³²Si in the d5/2–s1/2–d3/2 shell model with a surface delta force, spin 3

³²Si is modelled as six protons and ten neutrons outside an inert ¹⁶O core, in the finite basis of the orbits 0d5/2, 1s1/2 and 0d3/2 at ε = 0, 0.9 and 5.1 MeV. They interact only through the surface delta force −4πA δ(Ω₁₂), with all radial integrals set to 1 and A = 0.5 MeV for pairs of isospin 0 and 0.7 MeV for isospin 1. Bound E, the lowest of the 1,396 levels with spin I = 3.

Bounds are rounded outwards (lower ones down, upper ones up). Gaps come from the printed numbers.

Diagonal elements of the interaction V, in MeV:
d5/2–d5/2, J = 0…5: −2.10, −0.81, −0.48, −0.46, −0.20, −0.71
d5/2–s1/2, J = 2, 3: −0.40, −1.00 (T = 0) and −0.84, 0 (T = 1)
d5/2–d3/2, J = 1…4: −1.80, −0.71, −0.37, −0.71 (T = 0) and 0, −0.24, 0, −0.80 (T = 1)
s1/2–s1/2, J = 0, 1: −0.70, −0.50
s1/2–d3/2, J = 1, 2: −1.00, −0.60 (T = 0) and 0, −0.56 (T = 1)
d3/2–d3/2, J = 0…3: −1.40, −0.60, −0.28, −0.60
Between J = 0 pairs in d5/2, s1/2, d3/2, V ≈ [−2.10, −1.21, −1.71; −1.21, −0.70, −0.99; −1.71, −0.99, −1.40].

Average over all determinants of protons (d5/2)⁶, neutrons (d5/2)⁶ (s1/2)² (d3/2)². Pair counts times means of the unrounded V, isospin 0 then 1, are 21·(−0.643) + 45·(−0.420) for d5/2–d5/2, 6·(−0.750) + 18·(−0.350) for d5/2–s1/2, 6·(−0.750) + 18·(−0.350) for d5/2–d3/2, 1·(−0.700) for s1/2–s1/2, 4·(−0.350) for s1/2–d3/2 and 1·(−0.467) for d3/2–d3/2. With Σε = 12, this centroid, taken without regard to spin, is −44.57.

H is the sum over 120 pairs of V + (ε₁ + ε₂)/15, whose lowest eigenvalues, with their (J, T), are at least −3.975 (0, 1), −2.765 (1, 0), −2.193 (2, 1), −1.631 (3, 0), −1.430 (2, 0) and −1.300 (1, 0). So E ≥ 120·(−3.975) ≥ −477.00. By Yang's bound one pair state holds at most 16·10/(2·24) = 10/3 pairs, so filling the multiplets gives E ≥ 10·(−3.975) + 10·(−2.765) + 50·(−2.193) + (70/3)·(−1.631) + (50/3)·(−1.430) + 10·(−1.300) ≥ −251.94.

Minimizing ⟨H⟩ over two-body density matrices that obey necessary conditions gives a lower bound. Coupled to good angular momentum, the matrix has 63 entries, with ⟨I²⟩ = 12 (which fixes the spin only on average) and ⟨T²⟩ ≥ 6. D, Q and G require ⟨O†O⟩ ≥ 0 for O = aa, a†a† and a†a, and T1 and T2 require ⟨O†O + OO†⟩ ≥ 0 for a†a†a† and a†a†a, in blocks labelled by the rank and isospin of O. Where a row's optimum clearly violates a block not yet imposed, one is named. The last row gives up isospin averaging, to fix exactly Z = 6 valence protons.
conditions | blocks, largest size | E ≥ | gap | violated eigenvalue | time
D | 10, 5 | −297.75 | 16340% | G(1, 0): −14 | 30 ms
DQ | 20, 5 | −91.74 | 2963% | G(1, 0): −2.0 | 50 ms
DG | 22, 8 | −54.89 | 570% | Q(1, 0): −0.14 | 90 ms
DQG | 32, 8 | −52.56 | 419% | T2(1/2, 1/2): −0.17 | 0.1 s
+T1 | 45, 22 | −51.83 | 371% | T2(5/2, 1/2): −0.11 | 0.2 s
+T2 | 60, 66 | −50.35 | 275% | – | 1 s
+sharp Z | 64, 130 | −48.36 | 146% | – | 16 s
From above, diagonalization (4,983 states, 1 s) gives −46.11. So −48.36 ≤ E ≤ −46.11 MeV, with the lower bound from the +sharp Z row, whose own certificate isn't printed. Gaps to that upper bound are shares of 1.54 MeV, the trial state's gain below the centroid.

In the trial state, the DQG certificate's squares make up its gap of 6.45 MeV (G 74%, Q 22%, D 4%). Of its 12 G blocks, these matter most. Listed, from unrounded values, are the lowest eigenvalue at the DQ optimum, the MeV lost if the block is dropped, its squares' value in the trial state, and the main transitions in its leading square.
block | eigenvalue | loss | value | transitions
(1, 0) | −2.05 | 8.4 | 0.68 | 72% d3/2→d5/2, 10% d3/2→d3/2, 8% s1/2→s1/2
(2, 0) | −1.92 | 2.8 | 1.13 | 61% d3/2→d5/2, 15% d3/2→s1/2, 6% s1/2→d3/2
(3, 0) | −2.03 | 1.6 | 1.28 | 36% d3/2→d5/2, 35% d5/2→d5/2, 17% s1/2→d5/2
(1, 1) | −0.76 | 0.43 | 1.03 | 62% d3/2→d5/2, 13% s1/2→s1/2, 11% d5/2→d5/2
(2, 1) | −0.40 | 0.16 | 0.62 | 32% s1/2→d5/2, 20% d3/2→s1/2, 16% d3/2→d5/2

The orbits' occupations (uncertified), and the number of pairs in the fullest J = 0 isotriplet:
optimum | d5/2 | s1/2 | d3/2 | pairs
DQ | 8.45 | 2.79 | 4.75 | 18.52
DQG | 10.16 | 3.10 | 2.74 | 3.23
+T1 | 10.01 | 3.10 | 2.89 | 3.08
+T2 | 10.49 | 3.16 | 2.35 | 2.89
diagonalization | 10.66 | 2.97 | 2.37 | 2.45

The lowest level of each of these spins, with the same H, has these two lower bounds and upper bound:
I | DQG | +T2, proton number fixed exactly | E ≤
0 | −53.53 | −49.60 | −49.33
1 | −53.40 | −49.42 | −45.38
2 | −53.07 | −49.02 | −48.03
3 | −52.56 | −48.36 | −46.11
4 | −51.87 | −47.37 | −45.95
5 | −50.97 | −46.04 | −44.14
6 | −49.83 | −44.38 | −43.31
These figures can't order I = 1 against I = 0. Above the I = 0 level, I = 2 lies at 0.31 to 1.57, I = 3 lies at 0.97 to 3.49 and I = 4 lies at 1.96 to 3.65 MeV, and I = 5 and 6 lie above it too. A mixture of the I = 0 and 6 trial states has the same ⟨I²⟩ as I = 3 and an energy of at most −47.61, so no further positivity condition could lift that spin's bound above that energy.